A one-dimensional cluster A₃B₂ with contact forces

The real line holds three bosons A of mass 2 and two bosons B of mass 9. H = Σpᵢ²/2mᵢ + Σgᵢⱼδ(xᵢ − xⱼ) over ten pairs (ħ = 1), where g(AA) = −4, g(AB) = −1 and g(BB) = −2. Is A₃B₂ stable, and where is the bottom E of its spectrum?

Decimal bounds, including those on the margin of stability, are rounded outwards (lower ones down, upper ones up). Percentages come from the printed bounds.

A pair of reduced mass μ has the cusp exp(−κ|x|), with κ = −μg: κ(AA) = 4 × 1 = 4, κ(AB) = 1 × 18/11 = 18/11 and κ(BB) = 2 × 9/2 = 9. So A₂ is bound at −½ × 4 × 4 = −8, AB is bound at −½ × 18/11 × 1 = −9/11 and B₂ is bound at −½ × 9 × 2 = −9.

Hall–Post: the internal kinetic energy is the sum of the pairs' relative ones with weights (mᵢ + mⱼ)/24, and each weight divides that pair's energy. That gives E ≥ −3 × 8/(1/6) − 6 × (9/11)/(11/24) − 9/(3/4) = −20172/121 ≥ −166.7108.

Barta: E is at least the least Hψ/ψ of any positive ψ. The product ψ of the ten cusps cancels every δ, and decays in each gap at the rate a = Σκ of the pairs spanning it. With vᵢ = −∂ᵢ ln ψ/mᵢ, the six orderings up to reflection have
ordering | a | v | Hψ/ψ = −Σ½mv² | probability, rounded to sum to 1
AAABB | 124/11, 160/11, 108/11, 153/11 | −62/11, −18/11, 26/11, −5/11, 17/11 | −3844/121 − 324/121 − 676/121 − 225/242 − 2601/242 = −6257/121 | 0.3842
AABAB | 124/11, 160/11, 241/11, 153/11 | −62/11, −18/11, −9/11, 4, 17/11 | −3844/121 − 324/121 − 729/242 − 16 − 2601/242 = −7769/121 | 0.1722
AABBA | 124/11, 160/11, 241/11, 124/11 | −62/11, −18/11, −9/11, 13/11, 62/11 | −3844/121 − 324/121 − 729/242 − 1521/242 − 3844/121 = −9137/121 | 0.2125
ABAAB | 124/11, 241/11, 241/11, 153/11 | −62/11, −13/11, 0, 4, 17/11 | −3844/121 − 1521/242 − 16 − 2601/242 = −7841/121 | 0.1143
ABABA | 124/11, 241/11, 241/11, 124/11 | −62/11, −13/11, 0, 13/11, 62/11 | −3844/121 − 1521/242 − 1521/242 − 3844/121 = −9209/121 | 0.0705
BAAAB | 153/11, 241/11, 241/11, 153/11 | −17/11, −4, 0, 4, 17/11 | −2601/242 − 16 − 16 − 2601/242 = −6473/121 | 0.0463
The least value, in ABABA, proves E ≥ −9209/121 ≥ −76.1075. The probabilities go as 1/Πa, halved for ABABA and BAAAB with no separate mirror image, and averaging with their unrounded values gives E ≤ −62.2185.

The v need not be a gradient. Squaring ∂ᵢ + mᵢvᵢ proves E ≥ −max Σ½mv² whenever the separation speeds of two neighbours, before and after their exchange, add up to at least −2g: 8 for AA, 2 for AB and 4 for BB. The optimum rounds to this, with v reversed and negated in mirror images.
ordering | v | Σ½mv²
AAABB | −6.38, −2.38, 1.62, −0.2, 1.8 | 63.7532
AABAB | −5.88, −1.88, −0.71, 3.11, 1.73 | 63.5174
AABBA | −5.51, −1.51, −0.74, 1.26, 4.64 | 63.7782
ABAAB | −5.4, −1.28, −0.45, 3.55, 1.79 | 63.75625
ABABA | −4.99, −1.23, 0, 1.23, 4.99 | 63.4163
BAAAB | −1.88, −4, 0, 4, 1.88 | 63.8096
In AABBA, for instance, AA has 2 × 4 = 8, AB has 0.77 + 1.23 = 2 with ABABA, BB has 2 × 2 = 4 and BA has 3.38 − 1.38 = 2 with AABAB. Hence E ≥ −63.8096.

For an upper bound, let the rate in a gap depend freely on the two groups that it separates: a = 11.2 for A–A₂B₂, 15.4 for B–A₃B, 15.3 for A₂–AB₂, 22.2 for AB–A₂B and 12.3 for B₂–A₃.
ordering | probability | v | Σ½mv² | contacts Σga
AAABB | 0.3227 | −5.6, −2.05, 1.5, −31/90, 77/45 | 51.52 | −44.8 − 61.2 − 12.3 − 30.8 = −149.1
AABAB | 0.1788 | −5.6, −2.05, −23/30, 3.4, 77/45 | 62.94 | −44.8 − 15.3 − 22.2 − 15.4 = −97.7
AABBA | 0.2458 | −5.6, −2.05, −23/30, 11/9, 5.6 | 76.29 | −44.8 − 15.3 − 44.4 − 11.2 = −115.7
ABAAB | 0.1232 | −5.6, −11/9, 0, 3.4, 77/45 | 62.82 | −11.2 − 22.2 − 88.8 − 15.4 = −137.6
ABABA | 0.0847 | −5.6, −11/9, 0, 11/9, 5.6 | 76.16 | −11.2 − 22.2 − 22.2 − 11.2 = −66.8
BAAAB | 0.0448 | −77/45, −3.4, 0, 3.4, 77/45 | 49.47 | −15.4 − 88.8 − 88.8 − 15.4 = −208.4
The unrounded entries give E ≤ −62.9292, and sums of 3, 8 and 24 such functions, with identical particles told apart and then symmetrized, give −63.1471, −63.2817 and −63.3435 (4.7 s).

Against E ≤ −63.3435, relative gaps are 163% for Hall–Post, 20% for Barta and 0.54% for the unrounded v, whose bound is −63.6885 (20 ms). Uncertified, the optimum's multipliers (and the trial state) give probability 0.269 (0.292) to AAABB, 0.296 (0.274) to AABBA and 0.176 (0.175) to AABAB, the trial state's three likeliest orderings, while ⟨δ⟩ is 6.08 (6.05) for AA, 5.58 (5.53) for AB and 10.45 (10.48) for BB.

The same bound on the fragments gives thresholds of −41 for B₂ + A₃, at least −40.2654 for B + A₃B, at least −27.6757 for A + A₂B₂, at least −20.0558 for A₂ + AB₂ and at least −12.3551 for AB + A₂B. So A₃B₂ is stable, by at least 22.3435 and at most 22.6885, against B₂ + A₃.